Casimir inequalities for the spin-1 Heisenberg orthogonal-dimer chain

Each cell n ∈ ℤ has spins aₙ, bₙ, cₙ and dₙ of length 1 (ħ = 1), and

H = Σₙ [aₙ·bₙ + aₙ·cₙ + bₙ·dₙ + cₙ·dₙ + 2 (bₙ·cₙ + dₙ·aₙ₊₁)].

Bound the ground-state energy per cell, e, in exact rationals by adding angular momenta.

Averaged over n, let x = ⟨aₙ·bₙ + aₙ·cₙ + bₙ·dₙ + cₙ·dₙ⟩/4, y = ⟨bₙ·cₙ⟩ and z = ⟨dₙ·aₙ₊₁⟩, so that e = 4x + 2y + 2z. A block here is two groups of spins, with one coupling inside each and one between them. The pairs in a group of total length A add up to [A(A + 1) − Σs(s + 1)]/2, and groups of lengths A ≥ B have a scalar product in [−B(A + 1), AB]. A block's lowest level, averaged over its images under the lattice's symmetries, is a linear inequality on the means, and a linear program combines these.

Single bonds give x ≥ −2, y ≥ −2 and z ≥ −2, so e ≥ −8 − 4 − 4 = −16.

Blocks of three spins:
- (a₁ + b₁ + c₁)² ≥ 0 puts its three pairs' sum at or above (0 − 3×2)/2, so 2x + y ≥ −3 (the last optimum had −6).
Then e = 2(2x + y) + 2z ≥ −6 − 4 = −10. An optimal point is x = −1, y = −1, z = −2.

Blocks of four spins:
- With b₁ + c₁ of length 0, 1 or 2, (a₁ + d₁)·(b₁ + c₁) + 3 b₁·c₁ is at least 0 − 6 = −6, −3 − 3 = −6 or −6 + 3 = −3, so 4x + 3y ≥ −6 (was −7).
- With b₁ + c₁ of length 0, 1 or 2, 2 (a₁ + d₁)·(b₁ + c₁) + 3 b₁·c₁ is at least 0 − 6 = −6, −6 − 3 = −9 or −12 + 3 = −9, so 8x + 3y ≥ −9 (was −11).
Then e = (1/3)(4x + 3y) + (1/3)(8x + 3y) + 2z ≥ −2 − 3 − 4 = −9. An optimal point is x = −3/4, y = −1, z = −2. Such blocks of five or six gain nothing in x, y and z alone.

Bring in the uncoupled p = ⟨bₙ·aₙ₊₁ + cₙ·aₙ₊₁ + dₙ·bₙ₊₁ + dₙ·cₙ₊₁⟩/4, which must cancel in the end:
- With b₁ + c₁ + a₂ of length 0, 1, 2 or 3, 2 d₁·(b₁ + c₁ + a₂) + b₁·c₁ + b₁·a₂ + c₁·a₂ is at least 0 − 3 = −3, −4 − 2 = −6, −6 + 0 = −6 or −8 + 3 = −5, so 4x + y + 2z + 2p ≥ −6.
- With b₁ + c₁ of length 0, 1 or 2, −a₂·(b₁ + c₁) + b₁·c₁ is at least 0 − 2 = −2, −1 − 1 = −2 or −2 + 1 = −1, so y − 2p ≥ −2.
Then e = (4x + y + 2z + 2p) + (y − 2p) ≥ −6 − 2 = −8. An optimal point is x = 0, y = −2, z = −2, p = 0.

All two-group blocks of up to six among seven consecutive spins (ordered a₁, b₁, c₁, d₁, a₂, …), with 11 unknowns, stay at −8. The uncoupled p was picked with hindsight, by trying subsets of the means in this program's certificate.

From above, take products of blocks in which two groups at full length are coupled to their least total spin. The projection theorem gives the moments, and a bond between blocks has their product. Periods of 1 and 2 cells were searched.
- Single spins, repeated every cell: point a₁, c₁ up and b₁, d₁ down. Then x = (−2×1 + 2×1)/4 = 0, y = −1 and z = −1, so e ≤ −4.
- Pairs, repeated every cell: couple b₁ with c₁ to a singlet, so that ⟨b₁·c₁⟩ = −2; likewise d₁ with a₂. Then x = 0, y = −2 and z = −2, so e ≤ −8.

The bounds meet: e = −8 exactly, and the last trial state is a ground state. Every ground state has y − 2p = −2 and 4x + y + 2z + 2p = −6.

With coupling J on the y and z bonds, e = 4x + Jy + Jz. Keep to coupled pairs. Other blocks then matter too:
- a₁·(b₁ + c₁) ≥ −1×(2 + 1), so x ≥ −3/2.
- d₁·(b₁ + c₁ + a₂) ≥ −1×(3 + 1), so 2x + z ≥ −4.

J | optimal x, y, z | e ≥
0 to 6/7 | −3/2, 1, −1 | −6
6/7 to 3/2 | −1, −1/3, −2 | −4 − (7/3)J
3/2 to 3 | −3/4, −1, −2 | −3 − 3J
3 to 4 | 0, −2, −2 | −4J

The trial state that gave −8 now has energy −4J, so it is a ground state for 3 ≤ J ≤ 4.